Ising model on the checkerboard lattice, with J₁, J₂, J₄ and Y

The infinite checkerboard lattice consists of the integer points (x, y) with x + y odd, with metric R² = x² + y². Only symmetries that also keep the grid of points with x and y both even count. Each site has a spin σ = ±1, and H = Σ J σᵢσⱼ + Σ Y σᵢσⱼσₖσₗ, counting each pair once, with couplings labelled by symmetry class. Y acts on every image of the square (0,−1), (−1,0), (1,0), (0,1) (1/2 per site).

class | R² | example | pairs per site
1 | 2 | (1,0) to (0,1) | 2
2 | 4 | (−1,0) to (1,0) | 1
4 | 10 | (3,0) to (0,1) | 4

Bound the ground-state energy per site, E₀, for (J₁, J₂, J₄, Y) = (3, −1, −3, 1), (−3, 1, 1, −1) and (3, 2, 1, 1).

With spatial averages C = ⟨σᵢσⱼ⟩ and U = ⟨σᵢσⱼσₖσₗ⟩, the energy per site is E = 2J₁C₁ + J₂C₂ + 4J₄C₄ + (1/2)YU. An inequality that holds in every state of a small cluster can be averaged over all the cluster's symmetry images. That makes it a linear constraint on these moments in any configuration, periodic or not. Below, a, b, c, … are the values on a cluster's sites, in order, and brackets give the classes of their pairs. Each step adds a constraint that the last optimum violates, and minimizes E again. The steps were picked from a wider search, with the final certificate known.

For (3, −1, −3, 1), E = 6C₁ − C₂ − 12C₄ + (1/2)U. Term by term, E ≥ −39/2 at the moments (C₁, C₂, C₄, U) = (−1, 1, 1, −1).
On the triangle a (1,0), b (3,0), c (0,1) [ac in class 1; ab in 2; bc in 4], ⟨(a−b+c)²⟩ = 3 + 2C₁ − 2C₂ − 2C₄ ≥ 1, as the sum is odd, so L₁ = 1 + C₁ − C₂ − C₄ ≥ 0. It was −2 at the last optimum; now linear programming gives E ≥ −35/2 at (−1, −1, 1, −1).
On the triangle a (0,−1), b (3,0), c (0,1) [ac in 2; ab, bc in 4], (a−b+c)² ≥ 1 gives L₂ = 1 + C₂ − 2C₄ ≥ 0. It was −2; now E ≥ −61/6 at (−1, −1/3, 1/3, −1).
On (−1,0), (1,0), (0,1) [ac, bc in 1; ab in 2], (a+b+c)² ≥ 1 gives L₃ = 1 + 2C₁ + C₂ ≥ 0. It was −4/3; now E ≥ −19/2 at (−1/2, 0, 1/2, −1).
On the square a (0,−1), b (−1,0), c (1,0), d (0,1) [ab, ac, bd, cd in 1; ad, bc in 2; abcd in U], ⟨(1−a)(1−b)(1−c)(1−d) + (1+a)(1+b)(1+c)(1+d)⟩ = 2 + 8C₁ + 4C₂ + 2U, so L₄ = 1 + 4C₁ + 2C₂ + U ≥ 0. It was −2; now E ≥ −9 at (−1/8, 1/4, 5/8, −1).
On the square a (0,−1), b (−1,0), c (1,0), d (0,1), add these lines, whose means follow the arrows:
  −(ad + bc) → −2C₂
  abcd → U
Over 2⁴ states the least sum is −1, so L₅ = 1 − 2C₂ + U ≥ 0. It was −1/2; now E ≥ −89/10 at (−1/5, 1/5, 3/5, −3/5).
On a (0,−1), b (−1,0), c (1,0), d (−2,1), e (0,1), f (1,2), add:
  2(bd + ef) + ab + ce − (ac + be) → 4C₁
  −(ae + bc) → −2C₂
  −2(af + cd) − 4df → −8C₄
  2cf − 2de → 0, in a further class 2′, with R² = 4
  2ad − 2bf → 0, in a further class 3, with R² = 8
  abce → U
Over 2⁶ states the least sum is −5, so L₆ = 5 + 4C₁ − 2C₂ − 8C₄ + U ≥ 0. It was −8/5; now E ≥ −17/2 at (−1/2, 0, 1/2, 1).
The certificate is E + 17/2 = 4L₁ + 3L₂ + (1/4)L₄ + (1/4)L₆, in which no term is negative. From above, a search of periodic cells suggests σ = −1 only where 3x + y ≡ 1, 3 mod 8 (8-site cell). Per cell 12 of 16, 4 of 8 and 8 of 32 pairs are antiparallel, which matches the optimum, so E₀ = −17/2.
Relative to the ordering energy (a uniformly random configuration’s energy minus this one’s), 17/2, the gap went 129%, 106%, 20%, 12%, 5.9%, 4.7%, 0, and dropping one constraint reopens it to 24% (L₂) or 4.7% (L₆). Dropping just L₁ or L₄ costs nothing. For general couplings the multipliers are 2J₁ − 2Y on L₁, (J₁ + J₂ − 2J₄ − 2Y)/2 on L₂, (3J₁ + J₂ + 2J₄)/8 on L₄ and (4Y − 3J₁ − J₂ − 2J₄)/8 on L₆. Varying J₄ alone, the proof holds for −4 ≤ J₄ ≤ −2. Below −4 the structure is beaten by σ = +1 everywhere, with moments (1, 1, 1, 1).

For (−3, 1, 1, −1), E = −6C₁ + C₂ + 4C₄ − (1/2)U. With L₁ to L₆, E ≥ −23/2 at (1, −1, −1, 1).
On the sites of L₃, (a+b−c)² ≥ 1 gives L₇ = 1 − 2C₁ + C₂ ≥ 0. It was −2; now E ≥ −19/2 at (1, 1, −1, 1).
On the sites of L₁, (b+c−a)² ≥ 1 gives L₈ = 1 − C₁ − C₂ + C₄ ≥ 0. It was −2; now E ≥ −41/6 at (1/3, −1/3, −1, 1).
On the sites of L₂, (a+b+c)² ≥ 1 gives L₉ = 1 + C₂ + 2C₄ ≥ 0. It was −4/3; now E ≥ −11/2 at (1/2, 0, −1/2, 1).
The certificate is E + 11/2 = 2L₇ + 2L₈ + L₉ + (1/2)(1 − U). Take σ = −1 only where x − y ≡ 1, 3 mod 8 (8-site cell). Per cell 4 of 16, 4 of 8 and 24 of 32 pairs are antiparallel, which matches the optimum, so E₀ = −11/2.
Relative to the ordering energy, 11/2, the gap went 109%, 73%, 24%, 0, and dropping one constraint reopens it to 48% (L₇), 73% (L₈) or 24% (L₉). The simpler choice of σ = +1 everywhere has moments (1, 1, 1, 1), so the certificate's nonzero term is L₉ = 4, and it lies 4 above the lower bound.

For (3, 2, 1, 1), E = 6C₁ + 2C₂ + 4C₄ + (1/2)U. With L₁ to L₉, E ≥ −15/2 at (−1, 1, −1, 1).
The certificate is E + 15/2 = L₄ + 2(1 + C₁) + 4(1 + C₄) + (1/2)(1 − U). Take σ = −1 only where x ≡ 0 mod 2 (2-site cell). Per cell 4 of 4, 0 of 2 and 8 of 8 pairs are antiparallel, which matches the optimum, so E₀ = −15/2.
For general couplings the multipliers are J₂/2 on L₄, 2J₁ − 2J₂ on (1 + C₁), 4J₄ on (1 + C₄) and (J₂ − Y)/2 on (1 − U). Varying J₄ alone, the proof holds for J₄ ≥ 0.

The searches whose results were kept took 0.3 s.